Exact dimer ground states of a spin-½ chain with two dimers per cell

Each cell n ∈ ℤ has spins aₙ, bₙ, cₙ and dₙ of length ½ (ħ = 1), in that order. With Tₙ = aₙ + bₙ and Uₙ = cₙ + dₙ,

H = D + λV, D = Σₙ [0.5 Tₙ² + Uₙ²], V = Σₙ [cₙ·Tₙ₊₁ + 2 cₙ·Tₙ + bₙ·Uₙ − bₙ₊₁·Uₙ].

Singlets on these dimers have energy 0. Bracket the range −λ₋ ≤ λ ≤ λ₊ in which no state is lower.

Bounds are rounded outwards (lower ones down, upper ones up), but values after ≈ are rounded to the nearest. Percentages come from the printed bounds.

If C is a spin, or a sum of spins, outside a dimer of total spin T, and has length at most ℓ, then −r T²/2 ≤ C·T ≤ ℓ T²/2, with r = 1 for ℓ = ½ and ℓ + 1 otherwise, the triplet being the worst case. H ≥ 0 as long as each dimer's term in D pays for its terms in λV.

For λ > 0, the terms of V, grouped by dimer, obey (cₙ₋₁ + cₙ)·Tₙ + cₙ·Tₙ ≥ −(2 + 1) Tₙ²/2 and bₙ·Uₙ − bₙ₊₁·Uₙ ≥ −(1 + 1/2) Uₙ²/2, so λ₊ ≥ 1/3. H is also the sum of the translates of

(5/12) T₁² + (1/12) T₂² + U₁² + λ[c₁·T₂ + 2 c₁·T₁ + b₁·U₁ − b₂·U₁],

which on a₁…b₂ first turns negative at |λ| = 0.8458 for total spin 0, 0.7285 for 1 and 0.7306 for 2 (and no sooner for any other), so λ₊ ≥ 0.728.

Any state with ⟨λV⟩ < 0 wins once |λ| > ⟨D⟩/|⟨V⟩|. Trial states that gained little or nothing are left out. As a product state that repeats every cell, couple b₁ + d₁ (spin 1) with c₁ to total spin ½, pointing up, so that, for example, ⟨b₁·c₁⟩ = −1/2, ⟨bᶻ₁⟩ = 1/3 and ⟨cᶻ₁⟩ = −1/6; point a₁ up. Per cell this has ⟨D⟩ = 17/12 and ⟨V⟩ = −29/18, so λ₊ ≤ 51/58 ≈ 0.8793. The best state of a finite run, with singlets elsewhere, gives λ₊ ≤ 0.8686 on a₁…d₁ (total spin 1), 0.8036 on c₁…d₂ (1), 0.7823 on c₁…b₃ (1), 0.7707 on c₁…d₃ (1) and 0.7651 on c₁…b₄ (1). Matrix-product states of bond dimension χ give λ₊ ≤ 1.8038/2.3962 ≤ 0.7528 (χ = 4) and 1.6922/2.2627 ≤ 0.7479 (χ = 8). The shares printed above for a₁…b₂ are rounded, so its optimized bound below is higher. Sharing each term among its copies in a cluster, equally or optimally, gives these lower bounds on λ₊:

best cluster tried of each length | equal shares | optimized | short of 0.7479 by | time
a₁…b₂ | 0.595 | 0.730 | 2.4% | 0.02 s
a₁…c₂ | 0.452 | 0.731 | 2.3% | 0.04 s
a₁…d₂ | 0.658 | 0.734 | 1.9% | 0.06 s
a₁…a₃ | 0.658 | 0.734 | 1.9% | 0.08 s
a₁…b₃ | 0.633 | 0.7414 | 0.87% | 0.2 s
a₁…c₃ | 0.463 | 0.7417 | 0.83% | 0.6 s
a₁…d₃ | 0.690 | 0.7433 | 0.62% | 4 s

So 0.7433 ≤ λ₊ ≤ 0.7479. The lower bound comes from the row a₁…d₃, and the upper from the state with χ = 8, by separate certificates that are not printed.

For λ < 0, the terms of −V, grouped by dimer, obey −(cₙ₋₁ + cₙ)·Tₙ − cₙ·Tₙ ≥ −(1 + 1/2) Tₙ²/2 and bₙ₊₁·Uₙ − bₙ·Uₙ ≥ −(1 + 1/2) Uₙ²/2, so λ₋ ≥ 2/3. H is also the sum of the translates of

0.375 T₁² + 0.125 T₂² + U₁² + λ[c₁·T₂ + 2 c₁·T₁ + b₁·U₁ − b₂·U₁],

which on a₁…b₂ first turns negative at |λ| = 3.1969 for total spin 0, 0.9561 for 1, 0.9520 for 2 and 2.0000 for 3, so λ₋ ≥ 0.952.

As a product state that repeats every cell, couple c₁ + b₂ (spin 1) with d₁ to total spin ½, pointing up, so that, for example, ⟨c₁·d₁⟩ = −1/2, ⟨cᶻ₁⟩ = 1/3 and ⟨dᶻ₁⟩ = −1/6; point a₁ up. Per cell this has ⟨D⟩ = 17/12 and ⟨V⟩ = 23/18, so λ₋ ≤ 51/46 ≈ 1.1087. Finite runs give λ₋ ≤ 1.0587 on c₁…d₃ (total spin 2) and 1.0509 on c₁…b₄ (2). Matrix-product states give λ₋ ≤ 1.7042/1.7289 ≤ 0.9858 (χ = 4) and 1.5721/1.6119 ≤ 0.9754 (χ = 8). Clusters give these lower bounds on λ₋:

best cluster tried of each length | equal shares | optimized | short of 0.9754 by | time
a₁…b₂ | 0.930 | 0.952 | 2.4% | 0.03 s
a₁…c₂ | 0.734 | 0.952 | 2.4% | 0.04 s
c₁…b₃ | 0.698 | 0.958 | 1.8% | 0.05 s
b₁…b₃ | 0.695 | 0.958 | 1.8% | 0.1 s
a₁…b₃ | 0.892 | 0.9659 | 0.97% | 0.2 s
d₁…b₄ | 0.892 | 0.9659 | 0.97% | 0.6 s
c₁…b₄ | 0.810 | 0.9680 | 0.76% | 4 s

So 0.968 ≤ λ₋ ≤ 0.9754. The lower bound comes from the row c₁…b₄, and the upper from the state with χ = 8, by separate certificates that are not printed.